Extinction rate of an epidemic with a latent stage

Each site of an infinite chain is empty (0) or holds a particle (exposed, E, or infectious, I). Strings of adjacent sites change as follows:
I → 0 at rate 1
E → I at rate 0.25
I0 → IE and 0I → EI at rate 2 each
E0 → 0E and 0E → E0 at rate 1 each
II → 00 at rate 1
Bound the gap α above the empty state: the supremum of the rates at which the mean particle number decays exponentially from every finite start.

Bounds are rounded outwards (lower ones down, upper ones up).

Let [w] count the occurrences of a pattern w, with * for any site, and let a prime denote the expected rate of change. Empty sites can be eliminated, as in [E0] = [E] − [EE] − [EI]. Then
[E]′ = −0.25[E] + 4[I] − 2[EI] − 2[IE] − 4[II]
[I]′ = 0.25[E] − [I] − 2[II]
[EE]′ = −2.5[EE] + 2[E*E] + 2[E*I] − [EEI] − 2[EIE] − 2[EII] + 2[I*E] − [IEE] − 2[IIE]
[EI]′ = 2[I] + 0.25[EE] − 4.25[EI] − 2[II] + [E*I] − 2[EII] + 2[I*I] − [IEI] − 2[III]
[IE]′ = 2[I] + 0.25[EE] − 4.25[IE] − 2[II] + [I*E] + 2[I*I] − [IEI] − 2[IIE] − 2[III]
[II]′ = 0.25[EI] + 0.25[IE] − 3[II] − 2[III]

Lower bounds. These equations need not close. It is enough to find a combination F, at least a multiple of the particle number, with F′ ≤ −γF in every finite configuration; then α ≥ γ.
- F = 18[E] + 50[I] has F′ = 8[E] + 22[I] − 36[EI] − 36[IE] − 172[II]. On the configurations E, I, EE, EI, IE, II, −F′/F is −0.44, −0.44, −0.44, 0.09, 0.09, 1.28. In general −F′ + 0.45F = 0.1[E] + 0.5[I] + 36[EI] + 36[IE] + 172[II] ≥ 0, which does not show decay.
- F = 12[E] + 20[I] − [EE] − 6[EI] − 6[IE] − 12[II] = 11[E] + 8[I] + [0E] + 7[0I] + [EI] + 5[I0] has F′ = 2[E] + 4[I] − 0.5[EE] − 1.5[EI] − 1.5[IE] − 28[II] − 2[E*E] − 8[E*I] + [EEI] + 2[EIE] + 14[EII] − 8[I*E] − 24[I*I] + [IEE] + 12[IEI] + 14[IIE] + 48[III]. On the configurations E, I, EE, EI, IE, II, −F′/F is −0.17, −0.20, −0.15, −0.17, −0.17, 0.71. In general −F′ + 0.2F = 1.1[EE] + 0.7[EI] + 0.7[IE] + 1.6[II] + 0.4[0E0] + 18[0II] + 2[E0E] + 8[E0I] + 1.6[EEE] + 6.6[EEI] + 12[EII] + 8[I0E] + 24[I0I] + 6.6[IEE] + 11.6[IEI] + 6[II0] ≥ 0, which does not show decay.

Upper bounds. Ending the process once its particles span more than 2 sites only speeds the decay. The shapes E, I, EE, EI, IE, II then have the generator G = [[−0.25,0.25,0,0,0,0], [0,−5,0,2,2,0], [0,0,−2.5,0.25,0.25,0], [1,0,0,−4.25,0,0.25], [1,0,0,0,−4.25,0.25], [0,2,0,0,0,−7]]. The vector f = (20, 4, 1, 5, 5, 1) has −Gf = (4, 0, 0, 1, 1, −1) ≤ 0.200f, so α ≤ 0.200. Widths 1, 2, 3, 5, 7 with f optimized give 0.250, 0.198, 0.179, 0.154, 0.133 (the last in 2 s).

An F with F′ ≥ −γF likewise gives α ≤ γ. Linear programs over the patterns up to each length, verified in integers, give:
length | α ≥ | α ≤ | seconds
1 | fails (≈ −0.44) | 3.00 | 0.2
2 | fails (≈ −0.17) | 0.209 | 0.2
3 | fails (≈ −0.11) | 0.134 | 0.3
4 | fails (≈ −0.091) | 0.0816 | 0.8
5 | fails (≈ −0.074) | 0.0524 | 8

So α ≤ 0.0524, and none of these lower bounds is positive.